A donor in a parabolic dot

The confinement has ω_x = 0.5, ω_y = 0.5 and ω_z = 0.1. In effective atomic units and without spin, H = ½p² + 0.125x² + 0.125y² + 0.005z² − 1/r. Enclose E, the lowest level with L_z = m = 1 and even parity under z → −z, in the 3D continuum.

Bounds, including intermediate ones, are rounded outwards (lower ones down, upper ones up). Gaps and percentages come from the printed numbers.

Expanded, H = H₀ − 1/r with H₀ = ½p² + 0.125ρ² + 0.005z², where ρ² = x² + y². Its transverse frequency is 0.5. Its spectrum in the sector starts at E₀ = 2·0.5 + 0.5·0.1 = 1.05.

Dropping the harmonic terms leaves the Coulomb level n = 2, so E ≥ −1/8. The tangent 0.125ρ² ≥ 0.433 − 0.375/ρ² turns |m| = 1 into 0.5 and n into 1.5, so dropping the well in z, E ≥ 0.2107. Giving 0.21p² to the attraction puts its level n = 2 at −0.125/0.42. Then H₀ − 0.21p² starts at 1.05·√0.58 ≥ 0.7996. Together, E ≥ 0.5019. From above, the trial function r e^(−λr) with nℓ = 2p has ⟨H⟩ = 0.5λ² − 0.5λ + 0.7575/λ², and λ = 1.3 gives E ≤ 0.6433.

To prove E ≥ ε, show that H − ε has no negative eigenvalue. For a share t of the kinetic energy, write H − ε = [t(p² + λ²)/2 − 1/r] + W. The bracket is diagonal in the Sturmians, which are Coulomb functions with the common exponent λ and ⟨1/r⟩ = 1. Its entries are tλn − 1, with n = radial nodes + ℓ + 1, so only the first few are negative. If W ≥ 0, then W ≥ WP(PWP)⁻¹PW for any projector P (Aronszajn), and with P on a few Sturmians that leaves a finite matrix. For one function φ, with w = ⟨s, Wφ⟩ on each Sturmian s, the determinant changes sign, so that one negative eigenvalue is lifted, if ⟨φ, Wφ⟩ + Σw²/(tλn − 1) < 0. Sturmians left out of a table have w = 0.

Take t = 0.302, λ = 1.5 and ε = 0.535. Then H₀ − 0.151p² starts at 1.05·√0.698 ≥ 0.87723. That is at least ε + tλ²/2 = 0.87475, so W ≥ 0. For the single Sturmian φ with nℓ = 2p,
  Wφ = [2.094/r − 1.66 + 0.125ρ² + 0.005z²]φ.
The table has each operator's element between s and φ at λ = 1. By scaling, w is their sum with the weights −1.66/1.5 ≈ −1.10667, 0.125/1.5³ ≈ 0.0370370 and 0.005/1.5³ ≈ 0.00148148, plus 2.094 for s = φ.
s (nℓ) | overlap | ρ² | z² | w | tλn − 1 | w²/(tλn − 1)
2p | 2 | 12 | 3 | 0.3295 | −0.094 | −1.155
3p | −1 | −18 | −9/2 | 0.4333 | 0.359 | 0.5230
4p | 0 | 18√10/5 | 9√10/10 | 0.4259 | 0.812 | 0.2234
4f | 0 | −8√15/5 | 8√15/5 | −0.2203 | 0.812 | 0.05977
5p | 0 | −6√5/5 | −3√5/10 | −0.1004 | 1.265 | 0.007969
5f | 0 | 2√30/5 | −2√30/5 | 0.07790 | 1.265 | 0.004797
The last column and ⟨φ, Wφ⟩ = 0.3295 add up to −0.0066 < 0. That lifts the bracket's only negative entry, so E ≥ 0.535.

A mixture φ = Σ c·s does better, at t = 0.29, λ = 1.5 and ε = 0.543. Then H₀ − 0.145p² starts at 1.05·√0.71 ≥ 0.88474. That covers ε + tλ²/2 = 0.86925. With ⟨X⟩ for ⟨s, Xφ⟩ at λ = 1.5,
  w = ⟨s, Wφ⟩ = 1.065·n·c − 1.668⟨1⟩ + 0.125⟨ρ²⟩ + 0.005⟨z²⟩.
s (nℓ) | c | ⟨1⟩ | ⟨ρ²⟩ | ⟨z²⟩ | w | tλn − 1 | w²/(tλn − 1)
2p | 15 | 22.00 | 64.12 | 18.33 | 3.361 | −0.13 | −86.89
3p | −3 | −14.946 | −101.21 | −31.040 | 2.538 | 0.305 | 21.12
4p | −1 | 0.4956 | 59.83 | 22.22 | 2.503 | 0.74 | 8.466
4f | 1 | 2.667 | −21.28 | 47.95 | −2.609 | 0.74 | 9.198
5p | 0 | 1.414 | 1.271 | −4.814 | −2.224 | 1.175 | 4.210
5f | 0 | −0.9428 | −3.006 | −25.28 | 1.070 | 1.175 | 0.9744
6p | 0 | 0 | −15.20 | −1.859 | −1.909 | 1.61 | 2.264
6f | 0 | 0 | 11.69 | 1.644 | 1.469 | 1.61 | 1.340
6h | 0 | 0 | −9.503 | 9.503 | −1.140 | 1.61 | 0.8072
7p | 0 | 0 | 4.452 | 0.8064 | 0.5605 | 2.045 | 0.15
7f | 0 | 0 | −3.683 | 1.249 | −0.4541 | 2.045 | 0.10
7h | 0 | 0 | 2.743 | −2.743 | 0.3292 | 2.045 | 0.053
Here Σ cw = 37.69 and the last column sums to −38.21. Their total is negative, so E ≥ 0.543.

Now P takes all Sturmians with n ≤ N. The upper bound is Rayleigh–Ritz's in the same shells, with its own λ, and both are checked in interval arithmetic.
N | functions | λ | t | lower | upper | gap/binding | seconds, given λ
2 | 1 | 1.4 | 0.328 | 0.536 | 0.644 | 0.22 | 0.01
3 | 2 | 1.9 | 0.214 | 0.5426 | 0.593 | 0.10 | 0.01
4 | 4 | 1.5 | 0.2956 | 0.5485 | 0.5615 | 0.026 | 0.02
6 | 9 | 1.5 | 0.294 | 0.5508 | 0.5533 | 0.0050 | 0.01
8 | 16 | 2.5 | 0.1357 | 0.55199 | 0.55236 | 7.4e-4 | 0.02
11 | 30 | 2.5 | 0.1356 | 0.5521760 | 0.5521914 | 3.1e-5 | 0.03
15 | 56 | 2 | 0.1949 | 0.55218391 | 0.55218425 | 6.8e-7 | 0.03
The binding energy obeys 0.49781575 ≤ E₀ − E ≤ 0.49781609, and relative gaps use its lower end. The earlier lower bounds fall short of the best upper one by 136% (free atom), 69% (tangent), 10% (shared kinetic energy), 3.5% (one-function projection) and 1.8% (mixture). For a host like GaN (mass 0.22, permittivity 9.5) the energy unit is 66.3 meV, so this level lies about 33.0 meV below E₀.

Keeping only the lowest angular momenta, at N = 11 and the same λ, with t searched afresh:
max ℓ | its weight in ψ at N = 15 (uncertified) | lower | upper
1 | 0.9572 | 0.5451 | 0.579
3 | 0.0400 | 0.55172 | 0.5551
5 | 0.0026 | 0.552122 | 0.55253
7 | 2.0e-4 | 0.552170 | 0.552225

The best Ritz function's moments (uncertified), with the first trial's in brackets, are ⟨1/r⟩ ≈ 0.564 (0.650), ⟨ρ²⟩ ≈ 3.27 (3.55) and ⟨z²⟩ ≈ 1.66 (0.888).

Varying a factor on the confining frequencies:
factor | E₀ | binding at least | at most
0.3 | 0.315 | 0.30263 | 0.30264
0.7 | 0.735 | 0.42727 | 0.42728
1 | 1.05 | 0.49781 | 0.49782
1.4 | 1.47 | 0.57680 | 0.57683

The sector's lowest level of H + gρ² is concave in g, and its slope is the mean ⟨ρ²⟩. So the chords between lower bounds at ±g and E ≤ 0.55218425 enclose that mean.
g | lower at g | lower at −g | mean ≥ | ≤
0.04 | 0.67505914 | 0.41064620 | 3.07 | 3.54
0.004 | 0.56517610 | 0.53901024 | 3.247 | 3.294
0.0004 | 0.55349130 | 0.55087473 | 3.2676 | 3.2738